Ising model on the compressed body-centred tetragonal lattice, with J₁, J₂, J₃ and J₆

The infinite compressed body-centred tetragonal lattice consists of the integer points (x, y, z) with all three coordinates even or all odd, with metric R² = 2x² + 2y² + z². Each site has a spin σ = ±1, and H = Σ J σᵢσⱼ, counting each pair once, with couplings labelled by symmetry class.

class | R² | example | pairs per site
1 | 4 | (0,0,0) to (0,0,2) | 1
2 | 5 | (0,0,0) to (1,1,1) | 4
3 | 8 | (0,0,0) to (2,0,0) | 2
6 | 16 | (0,0,0) to (2,2,0), Δz = 0 | 2

Bound the ground-state energy per site, E₀, for (J₁, J₂, J₃, J₆) = (−5, 4, 3, 3), (3, −2, 1, −1), (−6, 2, 5, 1), (2, −1, 1, 2) and (−6, −1, 3, 4).

With spatial averages C = ⟨σᵢσⱼ⟩, the energy per site is E = J₁C₁ + 4J₂C₂ + 2J₃C₃ + 2J₆C₆. An inequality that holds in every state of a small cluster can be averaged over all the cluster's symmetry images. That makes it a linear constraint on these moments in any configuration, periodic or not. Below, a, b, c, … are the values on a cluster's sites, in order, and brackets give the classes of their pairs. Each step adds a constraint that the last optimum violates, and minimizes E again. The steps were picked from a wider search, with the final certificate known.

For (−5, 4, 3, 3), E = −5C₁ + 16C₂ + 6C₃ + 6C₆. Term by term, E ≥ −33 at the moments (C₁, C₂, C₃, C₆) = (1, −1, −1, −1).
On the triangle a (0,0,0), b (2,2,0), c (1,1,1) [ac, bc in class 2; ab in 6], ⟨(a+b+c)²⟩ = 3 + 4C₂ + 2C₆ ≥ 1, as the sum is odd, so L₁ = 1 + 2C₂ + C₆ ≥ 0. It was −2 at the last optimum; now linear programming gives E ≥ −21 at (1, −1, −1, 1).
On the triangle a (0,0,0), b (2,0,0), c (1,1,1) [ac, bc in 2; ab in 3], (a+b+c)² ≥ 1 gives L₂ = 1 + 2C₂ + C₃ ≥ 0. It was −2; now E ≥ −17 at (1, 0, −1, −1).
On (0,0,0), (2,0,0), (0,2,0) [ab, ac in 3; bc in 6], (a+b+c)² ≥ 1 gives L₃ = 1 + 2C₃ + C₆ ≥ 0. It was −2; now E ≥ −43/3 at (1, −1/3, −1/3, −1/3).
On a (0,0,0), b (2,0,0), c (0,2,0), d (2,2,0), e (1,1,1) [ae, be, ce, de in 2; ab, ac, bd, cd in 3; ad, bc in 6], ⟨(a+b+c+d+e)²⟩ = 5 + 8C₂ + 8C₃ + 4C₆ ≥ 1, so L₄ = 1 + 2C₂ + 2C₃ + C₆ ≥ 0. It was −2/3; now E ≥ −13 at (1, −1/2, 0, 0).
The certificate is E + 13 = 4L₁ + 2L₂ + 2L₄ + 5(1 − C₁), in which no term is negative. From above, a search of periodic cells suggests σ = −1 only where 3x − y ≡ 0, 2 mod 8 (4-site cell). Per cell 0 of 4, 12 of 16, 4 of 8 and 4 of 8 pairs are antiparallel, which matches the optimum, so E₀ = −13.
Relative to the ordering energy (a uniformly random configuration’s energy minus this one’s), 13, the gap went 154%, 62%, 31%, 10%, 0, and dropping one constraint reopens it to 62% (L₁), 15% (L₂) or 10% (L₄). For general couplings the multipliers are J₂ − J₃ + J₆ on L₁, 2J₂ − 2J₆ on L₂, J₃ + J₆ − J₂ on L₄ and −J₁ on (1 − C₁). Varying J₃ alone, the proof holds for 1 ≤ J₃ ≤ 7. Below 1 the structure is beaten by σ = −1 only where x ≡ 0 mod 2 (2-site cell), with moments (1, −1, 1, 1). Above 7 it is beaten by σ = −1 only where x − y ≡ 0 mod 4 (2-site cell), with moments (1, 0, −1, 1).

For (3, −2, 1, −1), E = 3C₁ − 8C₂ + 2C₃ − 2C₆. With L₁ to L₄, E ≥ −15 at (−1, 1, −1, 1).
On (0,0,0), (1,1,1), (0,0,2) [ac in 1; ab, bc in 2], (a−b+c)² ≥ 1 gives L₅ = 1 + C₁ − 2C₂ ≥ 0. It was −2; now E ≥ −9 at (1, 1, −1, 1).
On the sites of L₂, (a+b−c)² ≥ 1 gives L₆ = 1 − 2C₂ + C₃ ≥ 0. It was −2; now E ≥ −7 at (−1, 0, −1, 1).
The certificate is E + 7 = 3L₅ + L₆ + (1 + C₃) + 2(1 − C₆). Take σ = −1 only where x + y + z ≡ 0, 1 mod 4 (4-site cell). Per cell 4 of 4, 8 of 16, 8 of 8 and 0 of 8 pairs are antiparallel, which matches the optimum, so E₀ = −7.
Relative to the ordering energy, 7, the gap went 114%, 29%, 0, and dropping one constraint reopens it to 57% (L₅) or 29% (L₆). The simpler choice of σ = +1 everywhere has moments (1, 1, 1, 1), so the certificate's nonzero term is 1 + C₃ = 2, and it lies 2 above the lower bound.

For (−6, 2, 5, 1), E = −6C₁ + 8C₂ + 10C₃ + 2C₆. With L₁ to L₆, E ≥ −14 at (1, 0, −1, 1).
The certificate is E + 14 = 4L₄ + 6(1 − C₁) + 2(1 + C₃) + 2(1 − C₆). Take σ = −1 only where x − y ≡ 0 mod 4 (2-site cell). Per cell 0 of 2, 4 of 8, 4 of 4 and 0 of 4 pairs are antiparallel, which matches the optimum, so E₀ = −14.
As C₂ = (1/2)L₄ − (1 + C₃) + (1/2)(1 − C₆), any configuration within ε of E₀ has −(1/2)ε ≤ C₂ ≤ (1/4)ε.

For (2, −1, 1, 2), E = 2C₁ − 4C₂ + 2C₃ + 4C₆. With L₁ to L₆, E ≥ −6 at (−1, 0, 0, −1).
The certificate is E + 6 = L₃ + 2L₅ + 3(1 + C₆). Take σ = −1 only where x − z ≡ 0 mod 4 (2-site cell). Per cell 2 of 2, 4 of 8, 2 of 4 and 4 of 4 pairs are antiparallel, which matches the optimum, so E₀ = −6.
Relative to the ordering energy, 6, dropping one constraint reopens the gap to 11% (L₃) or 33% (L₅). For general couplings the multipliers are J₃ on L₃, −2J₂ on L₅, J₁ + 2J₂ on (1 + C₁) and 2J₆ − J₃ on (1 + C₆). Varying J₆ alone, the proof holds for J₆ ≥ 1/2. Below 1/2 the structure is beaten by σ = −1 only where x + y + z ≡ 0, 1 mod 4 (4-site cell), with moments (−1, 0, −1, 1).

For (−6, −1, 3, 4), E = −6C₁ − 4C₂ + 6C₃ + 8C₆. With L₁ to L₆, E ≥ −16 at (1, 1/2, 0, −1).
On the sites of L₁, (a+b−c)² ≥ 1 gives L₇ = 1 − 2C₂ + C₆ ≥ 0. It was −1; now E ≥ −14 at (1, 0, 0, −1).
The certificate is E + 14 = 3L₃ + 2L₇ + 6(1 − C₁) + 3(1 + C₆). Take σ = −1 only where y ≡ 0, 1 mod 4 (4-site cell). Per cell 0 of 4, 8 of 16, 4 of 8 and 8 of 8 pairs are antiparallel, which matches the optimum, so E₀ = −14.
Relative to the ordering energy, 14, the gap went 14%, 0, and dropping one constraint reopens it to 14% (L₇). Dropping just L₃ costs nothing. For general couplings the multipliers are J₃ on L₃, −2J₂ on L₇, −J₁ on (1 − C₁) and 2J₂ − J₃ + 2J₆ on (1 + C₆). Varying J₃ alone, the proof holds for 0 ≤ J₃ ≤ 6.

The searches whose results were kept took 0.9 s.